Where the heavier nuclei go in LiH₃⁵⁺ as a piece of the face-centred cubic lattice

Sites 1–4 are fixed at (0,0,0), (0,1,1), (1,0,1) and (2,1,1), in units of 1.8/√2. Arrangement I has Li on 1; II has Li on 2; III has Li on 3; IV has Li on 4. The other sites hold protons. An electron in ℝ³ has H = −½Δ − Σ Zᵢ/rᵢ in atomic units, Zᵢ being the 4 charges and rᵢ its distances to them. How do I, II, III and IV rank by the ground energy E, and by E + U with the nuclear repulsion U?

Bounds are rounded outwards (lower ones down, upper ones up). Differences and the percentage come from the printed bounds.

First, each one's point group, its repulsion, and the upper bound from an atomic orbital exp(−Zᵢrᵢ) on the best site:
I (C₁): U = 8/1.8 + 1/√6.48 + 3/√9.72 is in [5.79953, 5.79954]. Site 1 feels the potential 2/1.8 + 1/3.12 ≈ 1.43, and gives E ≤ −5.93.
II (C₁): U = 8/1.8 + 3/√6.48 + 1/√9.72 is in [5.94370, 5.94371]. Site 2 feels the potential 2/1.8 + 1/2.55 ≈ 1.50, and gives E ≤ −6.00.
III (C₁): U = 10/1.8 + 1/√6.48 + 1/√9.72 is in [6.26914, 6.26915]. Site 3 feels the potential 3/1.8 ≈ 1.67, and gives E ≤ −6.16.
IV (C₁): U = 6/1.8 + 3/√6.48 + 3/√9.72 is in [5.47409, 5.47410]. Site 4 feels the potential 1/1.8 + 1/2.55 + 1/3.12 ≈ 1.27, and gives E ≤ −5.76.

By Lieb's monotonicity theorem, E can't fall if none of the 6 distances shrinks. No matching of equal nuclei does that for any two of I, II, III and IV.

Write E = −k²/2. Relative to −½Δ + k²/2, each k/rᵢ has the eigenvalue 1/n on the nth shell of Sturmians (hydrogen orbitals with exponent k) about its site. Raising these to 1/(N+1) past shell N can only strengthen the attraction, and dropping them only weaken it, so finite matrices enclose E (Birman–Schwinger). The table has these enclosures, and how many of the 6 pairs they order.
N | I | II | III | IV | by E | by E+U | time
2 | [−8.01, −4.57] | [−8.01, −4.58] | [−8.01, −4.61] | [−8.01, −4.53] | 0 | 0 | 80 ms
4 | [−6.60, −5.18] | [−6.60, −5.23] | [−6.65, −5.46] | [−6.54, −4.92] | 0 | 0 | 0.1 s
6 | [−6.22, −5.54] | [−6.25, −5.68] | [−6.36, −5.90] | [−6.10, −5.33] | 0 | 0 | 0.4 s
9 | [−6.05, −5.79] | [−6.11, −5.88] | [−6.25, −6.07] | [−5.90, −5.60] | 2 | 2 | 4.9 s

N = 9 leaves open I/II, I/IV, II/III, II/IV in E, and I/II, I/IV, II/III, II/IV in E + U. The ground state is invariant under its point group, and the same shells give a floor ρ under the second invariant level. So an invariant Gaussian trial function with variance σ² has Temple's E ≥ ⟨H⟩ − σ²/(ρ − ⟨H⟩).
I: 452 functions (10 s) give E ≤ ⟨H⟩ ≤ −5.944275 and σ² ≤ 0.000479; with ρ = −3.31, E(I) ≥ −5.944275 − 0.000479/2.634275 ≥ −5.94446.
II: 452 functions (12 s) give E ≤ ⟨H⟩ ≤ −6.015761 and σ² ≤ 0.000474; with ρ = −3.3, E(II) ≥ −6.015761 − 0.000474/2.715761 ≥ −6.01594.
III: 452 functions (12 s) give E ≤ ⟨H⟩ ≤ −6.175421 and σ² ≤ 0.000498; with ρ = −3.23, E(III) ≥ −6.175421 − 0.000498/2.945421 ≥ −6.17560.
IV: 452 functions (12 s) give E ≤ ⟨H⟩ ≤ −5.778194 and σ² ≤ 0.000464; with ρ = −3.25, E(IV) ≥ −5.778194 − 0.000464/2.528194 ≥ −5.77838.

With the best bounds above, the differences in E are II − III in [0.15948, 0.15984], I − II in [0.07130, 0.07167] and IV − I in [0.16589, 0.16627]. So III < II < I < IV. The widest enclosure is 0.047% of the least difference between III and IV, 0.397041. The differences in E + U are I − IV in [0.15916, 0.15956], II − I in [0.07249, 0.07288] and III − II in [0.16559, 0.16597]. So IV < I < II < III.